A one-dimensional cluster A₂BC with contact forces

The real line holds two bosons A of mass 1, one particle B of mass 1 and one particle C of mass 2. H = Σpᵢ²/2mᵢ + Σgᵢⱼδ(xᵢ − xⱼ) over six pairs (ħ = 1), where g(AA) = −1, g(AB) = −2, g(AC) = −1 and g(BC) = −4. Is A₂BC stable, and where is the bottom E of its spectrum?

Decimal bounds, including those on the margin of stability, are rounded outwards (lower ones down, upper ones up). Percentages come from the printed bounds.

A pair of reduced mass μ has the cusp exp(−κ|x|), with κ = −μg: κ(AA) = 1 × 1/2 = 1/2, κ(AB) = 2 × 1/2 = 1, κ(AC) = 1 × 2/3 = 2/3 and κ(BC) = 4 × 2/3 = 8/3. So A₂ is bound at −½ × 1/2 × 1 = −1/4, AB is bound at −½ × 1 × 2 = −1, AC is bound at −½ × 2/3 × 1 = −1/3 and BC is bound at −½ × 8/3 × 4 = −16/3.

Hall–Post: the internal kinetic energy is the sum of the pairs' relative ones with weights (mᵢ + mⱼ)/5, and each weight divides that pair's energy. That gives E ≥ −(1/4)/(2/5) − 2 × 1/(2/5) − 2 × (1/3)/(3/5) − (16/3)/(3/5) = −125/8 = −15.6250.

Barta: E is at least the least Hψ/ψ of any positive ψ. The product ψ of the six cusps cancels every δ, and decays in each gap at the rate a = Σκ of the pairs spanning it. With vᵢ = −∂ᵢ ln ψ/mᵢ, the six orderings up to reflection have
ordering | a | v | Hψ/ψ = −Σ½mv² | probability, rounded to sum to 1
AABC | 13/6, 10/3, 4 | −13/6, −7/6, −2/3, 2 | −169/72 − 49/72 − 2/9 − 4 = −29/4 | 0.2113
AACB | 13/6, 10/3, 14/3 | −13/6, −7/6, −2/3, 14/3 | −169/72 − 49/72 − 4/9 − 98/9 = −517/36 | 0.1812
ABAC | 13/6, 29/6, 4 | −13/6, −8/3, 5/6, 2 | −169/72 − 32/9 − 25/72 − 4 = −41/4 | 0.1458
ABCA | 13/6, 29/6, 13/6 | −13/6, −8/3, 4/3, 13/6 | −169/72 − 32/9 − 16/9 − 169/72 = −361/36 | 0.2691
ACAB | 13/6, 29/6, 14/3 | −13/6, −4/3, 1/6, 14/3 | −169/72 − 16/9 − 1/72 − 98/9 = −541/36 | 0.1249
BAAC | 14/3, 29/6, 4 | −14/3, −1/6, 5/6, 2 | −98/9 − 1/72 − 25/72 − 4 = −61/4 | 0.0677
The least value, in BAAC, proves E ≥ −61/4 = −15.2500. The probabilities go as 1/Πa, and averaging with their unrounded values gives E ≤ −11.2362.

The v need not be a gradient. Squaring ∂ᵢ + mᵢvᵢ proves E ≥ −max Σ½mv² whenever the separation speeds of two neighbours, before and after their exchange, add up to at least −2g: 2 for AA, 4 for AB, 2 for AC and 8 for BC. The optimum rounds to this, with v reversed and negated in mirror images.
ordering | v | Σ½mv²
AABC | −2.58, −1.58, −0.95, 2.55 | 11.53015
AACB | −2.14, −1.14, −0.4, 4.1 | 11.5046
ABAC | −2.72, −2.43, 0.94, 2.1 | 11.50345
ABCA | −2.66, −2.55, 1.45, 2.29 | 11.5136
ACAB | −2.02, −1.1, 0.16, 4.05 | 11.46425
BAAC | −4, −0.29, 0.71, 1.79 | 11.4982
In ABCA, for instance, AB has 0.11 + 3.89 = 4 with BACA, BC has 4 + 4 = 8 with ACBA and CA has 0.84 + 1.16 = 2 with ABAC. Hence E ≥ −11.53015.

For an upper bound, let the rate in a gap depend freely on the two groups that it separates: a = 2.4 for A–ABC, 4.3 for B–A₂C, 4.4 for C–A₂B, 3.6 for A₂–BC and 4.9 for AB–AC.
ordering | probability | v | Σ½mv² | contacts Σga
AABC | 0.1899 | −2.4, −1.2, −0.8, 2.2 | 8.760 | −2.4 − 7.2 − 17.6 = −27.2
AACB | 0.1943 | −2.4, −1.2, −0.35, 4.3 | 12.97 | −2.4 − 3.6 − 17.2 = −23.2
ABAC | 0.1395 | −2.4, −2.5, 0.5, 2.2 | 10.97 | −4.8 − 9.8 − 4.4 = −19
ABCA | 0.2557 | −2.4, −2.5, 1.25, 2.4 | 10.45 | −4.8 − 19.6 − 2.4 = −26.8
ACAB | 0.1427 | −2.4, −1.25, 0.6, 4.3 | 13.87 | −2.4 − 4.9 − 8.6 = −15.9
BAAC | 0.0779 | −4.3, −0.6, 0.5, 2.2 | 14.39 | −8.6 − 4.9 − 4.4 = −17.9
The unrounded entries give E ≤ −11.3548, and sums of 3, 8 and 24 such functions, with identical particles told apart and then symmetrized, give −11.3729, −11.4000 and −11.4073 (1.2 s).

Against E ≤ −11.4073, relative gaps are 37% for Hall–Post, 34% for Barta and 0.85% for the unrounded v, whose bound is −11.5039 (20 ms). Uncertified, the optimum's multipliers (and the trial state) give probability 0.245 (0.256) to ABCA, 0.206 (0.197) to AACB and 0.165 (0.181) to AABC, the trial state's three likeliest orderings, while ⟨δ⟩ is 1.26 (1.27) for AA, 1.70 (1.64) for AB, 1.56 (1.61) for AC and 2.96 (2.94) for BC.

The same bound on the fragments gives thresholds of at least −7.8269 for A + ABC, −67/12 for A₂ + BC, at least −2.8728 for C + A₂B, −4/3 for AB + AC and at least −1.2223 for B + A₂C. So A₂BC is stable, by at least 3.5804, or about 31% of |E|.